Power iteration with two-sided bounds for a lattice exciton on an open chain of three sites

The bonds ⟨ij⟩ are 1–2, 2–3. An electron hops with amplitude −t and a hole with −t′. They have energy U on the same site and V on bonded sites. Enclose the lowest eigenvalue E₀ for
  (a) t = 1; t′ = 3; U = −8; V = 0
  (b) t = 3; t′ = 3; U = −4; V = −2
  (c) t = 2; t′ = 4; U = −3; V = −2
  (d) t = 3; t′ = 1; U = −2; V = −2

Bounds are rounded outwards (lower ones down, upper ones up). Percentages come from the rounded numbers as printed.

(a) Let ψ depend on the particles' sites, in the order named. No off-diagonal element is positive, so by Perron–Frobenius some ground state is nonnegative and has every symmetry. Up to the site permutation (1 3), the amplitudes (with their weights) are ψ₁ on [1,1] (2), ψ₂ on [1,2] (2), ψ₃ on [1,3] (2), ψ₄ on [2,1] (2), ψ₅ on [2,2] (1). The weight w counts the configurations that share an amplitude. H is symmetric for the squared norm Σ wψ², and ⟨H⟩ = Σ wψ(Hψ)/Σ wψ². On the amplitudes, H acts as
  (Hψ)₁ = −8ψ₁ − 3ψ₂ − ψ₄
  (Hψ)₂ = −3ψ₁ − 3ψ₃ − ψ₅
  (Hψ)₃ = −3ψ₂ − ψ₄
  (Hψ)₄ = −ψ₁ − ψ₃ − 3ψ₅
  (Hψ)₅ = −2ψ₂ − 6ψ₄ − 8ψ₅

For any positive ψ, E₀ lies between the least and the greatest ratio Hψ/ψ (Collatz–Wielandt), taken entry by entry. A well-chosen constant minus H amplifies the ground state. Apply −H repeatedly, removing common factors. Each row gives valid bounds, rounded outwards, with the first entry that sets each, and the best are kept:
ψ | Hψ | least ratio | greatest ratio
(1, 1, 1, 1, 1) | (−12, −7, −4, −5, −16) | −16.0000 (ψ₅) | −4.0000 (ψ₃)
(12, 7, 4, 5, 16) | (−122, −64, −26, −64, −172) | −12.8000 (ψ₄) | −6.5000 (ψ₃)
(61, 32, 13, 32, 86) | (−616, −308, −128, −332, −944) | −10.9768 (ψ₅) | −9.6250 (ψ₂)
(154, 77, 32, 83, 236) | (−1546, −794, −314, −894, −2540) | −10.7711 (ψ₄) | −9.8125 (ψ₃)
The last ψ has ⟨H⟩ = −1366384/130812 ≤ −10.4454.

Hence −10.7711 ≤ E₀ ≤ −10.4454, a gap of 13% of the trial energy's depth below the best unsymmetrized configuration (at −8). Numerically (uncertified) E₀ ≈ −10.5097, so the lower bound has 80% of the slack.

(b) Now
  (Hψ)₁ = −4ψ₁ − 3ψ₂ − 3ψ₄
  (Hψ)₂ = −3ψ₁ − 2ψ₂ − 3ψ₃ − 3ψ₅
  (Hψ)₃ = −3ψ₂ − 3ψ₄
  (Hψ)₄ = −3ψ₁ − 3ψ₃ − 2ψ₄ − 3ψ₅
  (Hψ)₅ = −6ψ₂ − 6ψ₄ − 4ψ₅

Apply 1 − H repeatedly:
ψ | Hψ | least ratio | greatest ratio
(1, 1, 1, 1, 1) | (−10, −11, −6, −11, −16) | −16.0000 (ψ₅) | −6.0000 (ψ₃)
(11, 12, 7, 12, 17) | (−116, −129, −72, −129, −212) | −12.4706 (ψ₅) | −10.2857 (ψ₃)
(127, 141, 79, 141, 229) | (−1354, −1587, −846, −1587, −2608) | −11.3887 (ψ₅) | −10.6614 (ψ₁)
The last ψ has ⟨H⟩ = −1969884/176705 ≤ −11.1478.

Hence −11.3887 ≤ E₀ ≤ −11.1478, a gap of 3.4% of the trial energy's depth below the best unsymmetrized configuration (at −4). Numerically E₀ ≈ −11.1576, so the lower bound has 96% of the slack.

(c) Now
  (Hψ)₁ = −3ψ₁ − 4ψ₂ − 2ψ₄
  (Hψ)₂ = −4ψ₁ − 2ψ₂ − 4ψ₃ − 2ψ₅
  (Hψ)₃ = −4ψ₂ − 2ψ₄
  (Hψ)₄ = −2ψ₁ − 2ψ₃ − 2ψ₄ − 4ψ₅
  (Hψ)₅ = −4ψ₂ − 8ψ₄ − 3ψ₅

Apply 2 − H repeatedly:
ψ | Hψ | least ratio | greatest ratio
(1, 1, 1, 1, 1) | (−9, −12, −6, −10, −15) | −15.0000 (ψ₅) | −6.0000 (ψ₃)
(11, 14, 8, 12, 17) | (−113, −138, −80, −130, −203) | −11.9412 (ψ₅) | −9.8571 (ψ₂)
(135, 166, 96, 154, 237) | (−1377, −1730, −972, −1718, −2607) | −11.1559 (ψ₄) | −10.1250 (ψ₃)
The last ψ has ⟨H⟩ = −2279777/213595 ≤ −10.6733.

Hence −11.1559 ≤ E₀ ≤ −10.6733, a gap of 6.3% of the trial energy's depth below the best unsymmetrized configuration (at −3). Numerically E₀ ≈ −10.7007, so the lower bound has 94% of the slack.

(d) Now
  (Hψ)₁ = −2ψ₁ − ψ₂ − 3ψ₄
  (Hψ)₂ = −ψ₁ − 2ψ₂ − ψ₃ − 3ψ₅
  (Hψ)₃ = −ψ₂ − 3ψ₄
  (Hψ)₄ = −3ψ₁ − 3ψ₃ − 2ψ₄ − ψ₅
  (Hψ)₅ = −6ψ₂ − 2ψ₄ − 2ψ₅

Apply 1 − H repeatedly:
ψ | Hψ | least ratio | greatest ratio
(1, 1, 1, 1, 1) | (−6, −7, −4, −9, −10) | −10.0000 (ψ₅) | −4.0000 (ψ₃)
(7, 8, 5, 10, 11) | (−52, −61, −38, −67, −90) | −8.1819 (ψ₅) | −6.7000 (ψ₄)
(59, 69, 43, 77, 101) | (−418, −543, −300, −561, −770) | −7.8696 (ψ₂) | −6.9767 (ψ₃)
(477, 612, 343, 638, 871) | (−3480, −4657, −2526, −4607, −6690) | −7.6809 (ψ₅) | −7.2210 (ψ₄)
The last ψ has ⟨H⟩ = −22458446/3012173 ≤ −7.4558.

Hence −7.6809 ≤ E₀ ≤ −7.4558, a gap of 4.1% of the trial energy's depth below the best unsymmetrized configuration (at −2). Numerically E₀ ≈ −7.4689, so the lower bound has 94% of the slack.